Bounds on the outer moments of Ar¹⁶⁺ in its 2³P state

Ar¹⁶⁺ has H = −½∇₁² − ½∇₂² − 18/r₁ − 18/r₂ + 1/r₁₂, in atomic units, in the continuum, with a fixed nucleus. ψ is its lowest ³P state of odd parity, 2³P. Enclose ⟨r₁³ + r₂³⟩ and ⟨r₁⁴ + r₂⁴⟩, using Hylleraas trial functions φ: exponentials times polynomials in r₁, r₂ and r₁₂, integrated in interval arithmetic. Bounds are rounded outwards. Widths are taken from the printed bounds; other table entries, intermediate steps and diagnostics use unrounded values.

Temple's L is rounded down. The table's values of τ are rounded up.

Dropping the repulsion lowers every level, so the second ³P level of Ar¹⁶⁺ is above the bare 1s3p energy, β = −162(1 + 1/9) = −180. The 286-term function has the energy U = −198.510853151 and variance 3.28×10⁻⁵, so Temple gives L = U − 3.28×10⁻⁵/18.51 ≈ −198.51085493.

φ = z₂ exp(−18r₁ − 8.5r₂) − (1 ↔ 2) has E ≈ −198.494265, so by Eckart its angle to the 2³P state has tan θ ≤ τ = √((E − L)/(β − E)) = √(0.016590/18.494) ≈ 0.029951. Expanding ⟨ψ|A|φ⟩ about either state shows that their means differ by at most τ(Δ + Δ_ψ), with Δ and Δ_ψ the standard deviations of A in φ and ψ. For A ≥ 0, Cauchy–Schwarz also gives Weinhold's ⟨A⟩ ≥ (a − τΔ)²/(a(1 + τ²)). The gap limits Δ_ψ: Aψ holds the excitation energy ½⟨|∇A|²⟩, so Δ_ψ² ≤ ⟨|∇A|²⟩/(2(β − U)). That needs higher moments m_n = ⟨r₁ⁿ⟩. Since H ≥ −162 − 18/r₁, the same identity for r₁^(n/2) gives I m_n ≤ 18m_(n−1) + n²m_(n−2)/8, with the ionization energy I ≥ 36.51. From the largest function's m₁ ≤ 0.1871 and m₂ ≤ 0.05535, m₃ ≤ (18×0.05535 + (9/8)×0.1871)/36.51 ≈ 0.0331, m₄ ≤ (18×0.0331 + 2×0.05535)/36.51 ≈ 0.0194, m₅ ≤ (18×0.0194 + (25/8)×0.0331)/36.51 ≈ 0.0124 and m₆ ≤ (18×0.0124 + (9/2)×0.0194)/36.51 ≈ 0.00851.

For A = r₁³ + r₂³, φ's direct term is 0.04403 and its exchange term 0, so the mean is a ≈ 0.04403, with Δ = 0.06667. Here ⟨|∇A|²⟩ = 18m₄, so Δ_ψ² ≤ 9×0.0194/18.51, and ⟨A⟩ ≤ 0.04403 + 0.02995×(0.06667 + 0.09712) ≈ 0.04894. From below, ⟨A⟩ ≥ (0.04403 − 0.02995×0.06667)²/(0.04403×1.0009) ≈ 0.04009.

For A = r₁⁴ + r₂⁴, φ's direct term is 0.02033 and its exchange term 0, so the mean is a ≈ 0.02033, with Δ = 0.04957. Here ⟨|∇A|²⟩ = 32m₆, so Δ_ψ² ≤ 16×0.00851/18.51, and ⟨A⟩ ≤ 0.02033 + 0.02995×(0.04957 + 0.08577) ≈ 0.02439. From below, ⟨A⟩ ≥ (0.02033 − 0.02995×0.04957)²/(0.02033×1.0009) ≈ 0.01745.

Each row takes the same L, and all terms up to a total degree, with the exponents (18, 8.5) from degree 1 and (20, 11) from degree 6. The coefficients minimize E, but at degree 1 they are then rounded to two digits:
degree | terms | seconds | E − L | τ | ⟨r₁³ + r₂³⟩ in φ | in ψ | ⟨r₁⁴ + r₂⁴⟩ in φ | in ψ
0 | 1 | 0.79 (mostly shared set-up) | 0.0166 | 0.0300 | 0.04403 | [0.0400, 0.0490] | 0.02033 | [0.0174, 0.0244]
1 | 4 | 0.13 | 0.00238 | 0.0114 | 0.04228 | [0.0408, 0.0442] | 0.01923 | [0.0181, 0.0208]
2 | 10 | 0.18 | 0.000414 | 0.00474 | 0.04266 | [0.0420, 0.0435] | 0.01954 | [0.0190, 0.0202]
3 | 20 | 0.35 | 7.70×10⁻⁵ | 0.00205 | 0.04258 | [0.04231, 0.04292] | 0.01945 | [0.01926, 0.01973]
4 | 35 | 0.56 | 1.79×10⁻⁵ | 0.000983 | 0.042586 | [0.04245, 0.04275] | 0.019465 | [0.01937, 0.01960]
6 | 84 | 2.8 | 2.01×10⁻⁶ | 0.000330 | 0.042586 | [0.042543, 0.042640] | 0.019464 | [0.019432, 0.019508]
8 | 165 | 7.8 | 1.80×10⁻⁶ | 0.000312 | 0.042586 | [0.042545, 0.042637] | 0.019464 | [0.019434, 0.019506]
10 | 286 | 22 | 1.77×10⁻⁶ | 0.000310 | 0.042586 | [0.042546, 0.042637] | 0.019464 | [0.019434, 0.019506]

The last intervals are 0.21% and 0.37% of their middles wide. From degree 6 on, most of E − L is Temple's own gap U − L, so that only a better L would help much. The largest function's spreads are 0.0648 and 0.0477, against the bounds on Δ_ψ of 0.0972 and 0.0858. What follows uses the last row. The recursion alone overshoots m₃ about 1.6-fold and m₄ 2.0-fold, but it only enters under a square root and multiplied by τ.